Bazley's bounds for two particles in a three-dimensional trap, with softened dipolar repulsion

Two particles in ℝ³ have H = ½(p₁² + p₂² + r₁² + r₂²) + V in oscillator units, with V = 3/(8 + r³) at distance r. E is the lowest level with relative angular momentum 0 (as for bosons) and an unexcited centre of mass.

Bounds are rounded outwards (lower ones down, upper ones up). Gaps come from the printed numbers.

Write the state as f(r) times the free exp(−r²/4). On f, H = 3 + K + V, and means ⟨…⟩ have the weight r² exp(−r²/2). Here Krᵏ = k rᵏ − k(k + 1) rᵏ⁻², so Kr² = −6 + 2r² and Kr⁴ = −20r² + 4r⁴. ⟨Krᵏ⟩ = 0 and ⟨r⟩ = μ = 2√(2/π) ≈ 1.595769 give ⟨r²⟩ = 3, ⟨r³⟩ = 4μ, ⟨r⁴⟩ = 15, ⟨r⁵⟩ = 24μ, ⟨r⁶⟩ = 105, ⟨r⁷⟩ = 192μ, ⟨r⁸⟩ = 945, ⟨r⁹⟩ = 1920μ and ⟨r¹¹⟩ = 23040μ.

K has eigenfunctions f₀ = 1, f₁ = 1 − (1/3)r² and f₂ = 1 − (2/3)r² + (1/15)r⁴, at 0, 2 and 4, and ⟨f₁²⟩ = ⟨1 − (2/3)r² + (1/9)r⁴⟩ = 1 − 2 + 5/3 = 2/3 and ⟨f₂²⟩ = ⟨1 − (4/3)r² + (26/45)r⁴ − (4/45)r⁶ + (1/225)r⁸⟩ = 1 − 4 + 26/3 − 28/3 + 21/5 = 8/15. If P projects on the first n, Schwarz's inequality gives Bazley's V ≥ P(PV⁻¹P)⁻¹P. K plus this smaller operator is an n × n matrix with all other levels untouched, so its levels are lower bounds. V⁻¹ = (8 + r³)/3 needs
⟨f₀|8 + r³|f₀⟩ = ⟨8 + r³⟩ = 8 + 4μ
⟨f₀|8 + r³|f₁⟩ = ⟨8 − (8/3)r² + r³ − (1/3)r⁵⟩ = 8 − 8 + 4μ − 8μ = −4μ
⟨f₁|8 + r³|f₁⟩ = ⟨8 − (16/3)r² + r³ + (8/9)r⁴ − (2/3)r⁵ + (1/9)r⁷⟩ = 16/3 + (28/3)μ
⟨f₀|8 + r³|f₂⟩ = ⟨8 − (16/3)r² + r³ + (8/15)r⁴ − (2/3)r⁵ + (1/15)r⁷⟩ = (4/5)μ
⟨f₁|8 + r³|f₂⟩ = ⟨8 − 8r² + r³ + (104/45)r⁴ − r⁵ − (8/45)r⁶ + (13/45)r⁷ − (1/45)r⁹⟩ = −(36/5)μ
⟨f₂|8 + r³|f₂⟩ = ⟨8 − (32/3)r² + r³ + (208/45)r⁴ − (4/3)r⁵ − (32/45)r⁶ + (26/45)r⁷ + (8/225)r⁸ − (4/45)r⁹ + (1/225)r¹¹⟩ = 64/15 + (44/3)μ.
Normalized, V⁻¹ ≈ [[4.794, −2.606, 0.5827], [−2.606, 10.11, −6.423], [0.5827, −6.423, 17.29]], which is inverted before rounding.
n = 1 gives the level 3/(8 + 4μ) ≈ 0.209 < 2, so E − 3 ≥ 0.208.
For n = 2, inverting and adding K gives [[0.2425, 0.0625], [0.0625, 2.1150]], with lowest eigenvalue 1.17875 − √(0.93625² + 0.0625²) ≈ 0.240 < 4, so E − 3 ≥ 0.240.
For n = 3, inverting and adding K gives [[0.248, 0.077, 0.020], [0.077, 2.153, 0.054], [0.020, 0.054, 4.077]], with lowest eigenvalue 0.245 < 6, so E − 3 ≥ 0.244.

Rayleigh–Ritz in the same functions gives upper bounds. Here are the bounds on E − 3, with gaps relative to V's shift of this level, about 0.245.
n | lower | upper | gap
1 | 0.208 | 0.249 | 17%
2 | 0.2404 | 0.2453 | 2.0%
4 | 0.245064 | 0.245131 | 0.027%
8 | 0.245108 | 0.245130 | 0.0090%
16 | 0.24512961 | 0.24512981 | 8.2×10⁻⁵%
32 | 0.2451298031 | 0.2451298052 | 8.6×10⁻⁷%
Altogether 3.2451298031 ≤ E ≤ 3.2451298052.